²¹¹Pb in the g9/2–i11/2–j15/2 shell model with a Gaussian force, spin 1/2

²¹¹Pb is modelled as three neutrons outside an inert ²⁰⁸Pb core, in the finite basis of the orbits 1g9/2, 0i11/2 and 0j15/2 at ε = 0, 0.8 and 1.4 MeV. They interact only through the force v exp(−r₁₂²/b²), for oscillator orbitals of length b, with v = −30 MeV in spin singlets and 6 MeV in triplets. Bound E, the lowest of the 8 levels with spin I = 1/2 and either parity.

Bounds are rounded outwards (lower ones down, upper ones up). Gaps come from the printed numbers, and each set of other percentages is rounded to sum to 100%, counting any unlisted rest.

Diagonal elements of the interaction V, in MeV:
g9/2–g9/2, J = 0, 2, 4, 6, 8: −0.97, −0.41, −0.20, −0.10, −0.04
g9/2–i11/2, J = 1…10: 0.30, 0.19, 0.12, 0.05, 0.04, −0.03, −0.004, −0.14, −0.05, −0.56
g9/2–j15/2, J = 3…12: −0.64, −0.23, −0.24, −0.09, −0.14, −0.04, −0.08, 0.01, −0.04, 0.13
i11/2–i11/2, J = 0, 2, 4, 6, 8, 10: −0.91, −0.52, −0.26, −0.14, −0.06, 0.01
i11/2–j15/2, J = 2…13: 0.35, 0.22, 0.16, 0.05, 0.10, −0.05, 0.08, −0.16, 0.08, −0.32, 0.08, −1.16
j15/2–j15/2, J = 0, 2, 4, 6, 8, 10, 12, 14: −1.02, −0.62, −0.32, −0.19, −0.12, −0.07, −0.03, 0.0005
Between J = 0 pairs in g9/2, i11/2, j15/2, V ≈ [−0.97, −0.40, −0.38; −0.40, −0.91, −1.26; −0.38, −1.26, −1.02].

Average over all determinants of (g9/2)³. Pair counts times means of the unrounded V are 3·(−0.151) for g9/2–g9/2. With Σε = 0, this centroid, taken without regard to spin, is −0.45.

H is the sum over 3 pairs of V + (ε₁ + ε₂)/2, whose lowest eigenvalues are at least −1.622 (J = 0⁺), −0.592 (J = 2⁺), −0.508 (J = 0⁺) and −0.223 (J = 4⁺). So E ≥ 3·(−1.622) ≥ −4.87. By Sasaki's bound one pair state holds at most (3 − 1)/2 = one pair, so filling the multiplets gives E ≥ 1·(−1.622) + 2·(−0.592) ≥ −2.81.

Minimizing ⟨H⟩ over two-body density matrices that obey necessary conditions gives a lower bound. Coupled to good angular momentum, the matrix has 91 entries, with ⟨I²⟩ = 3/4. D, Q and G require ⟨O†O⟩ ≥ 0 for O = aa, a†a† and a†a, and T1 and T2 require ⟨O†O + OO†⟩ ≥ 0 for a†a†a† and a†a†a, in blocks labelled by the rank and parity of O. Where a row's optimum clearly violates a block not yet imposed, one is named.
conditions | blocks, largest size | E ≥ | gap | violated eigenvalue | time
D | 25, 4 | −3.85 | 189% | G(1⁺): −0.12 | 40 ms
DQ | 50, 4 | −3.85 | 189% | G(1⁺): −0.12 | 0.1 s
DG | 53, 5 | −1.94 | 111% | T2(7/2⁺): −0.0029 | 0.2 s
DQG | 78, 5 | −1.94 | 111% | T2(7/2⁺): −0.0029 | 0.3 s
+T1 | 117, 24 | −1.94 | 111% | T2(7/2⁺): −0.0029 | 1 s
+T2 | 160, 73 | −1.93 | 110% | – | 9 s
From above, diagonalization in the better parity sector (249 states, 0.1 s) gives 0.76. So −1.93 ≤ E ≤ 0.76 MeV, with the lower bound from the +T2 row, whose own certificate isn't printed. Gaps to that upper bound are shares of 2.44 MeV, the depth of V's lowest eigenvalue.

In the trial state, the DQG certificate's squares make up its gap of 2.70 MeV (G 99%, D 1%). Of its 28 G blocks, these matter most. Listed, from unrounded values, are the lowest eigenvalue at the DQ optimum, the MeV lost if the block is dropped, its squares' value in the trial state, and the main transitions in its leading square.
block | eigenvalue | loss | value | transitions
(1⁺) | −0.12 | 0.19 | 0.91 | 42% j15/2→j15/2, 37% i11/2→i11/2, 15% g9/2→g9/2
(2⁻) | −0.06 | 0.026 | 0.22 | 72% j15/2→i11/2, 28% i11/2→j15/2
(3⁻) | −0.04 | 0.012 | 0.07 | 50% j15/2→g9/2, 34% j15/2→i11/2, 13% i11/2→j15/2
(3⁺) | −0.12 | 0.011 | 0.49 | 58% j15/2→j15/2, 24% g9/2→g9/2, 17% i11/2→i11/2
(5⁺) | −0.12 | 0.0058 | 0.22 | 76% j15/2→j15/2, 20% g9/2→g9/2

The orbits' occupations (uncertified), and the number of pairs in the fullest J = 0 state:
optimum | g9/2 | i11/2 | j15/2 | pairs
DQ | 1.20 | 1.04 | 0.76 | 2.36
DQG | 2.38 | 0.41 | 0.21 | 1.40
+T1 | 2.38 | 0.41 | 0.21 | 1.40
+T2 | 2.39 | 0.40 | 0.21 | 1.40
diagonalization | 1.89 | 1.07 | 0.03 | 0

With ⟨H⟩ ≤ 0.76 added, the last rung proves that the lowest state has, on average, 0.00 to 3.00 nucleons in g9/2, 0.00 to 3.00 in i11/2 and 0.00 to 2.54 in j15/2.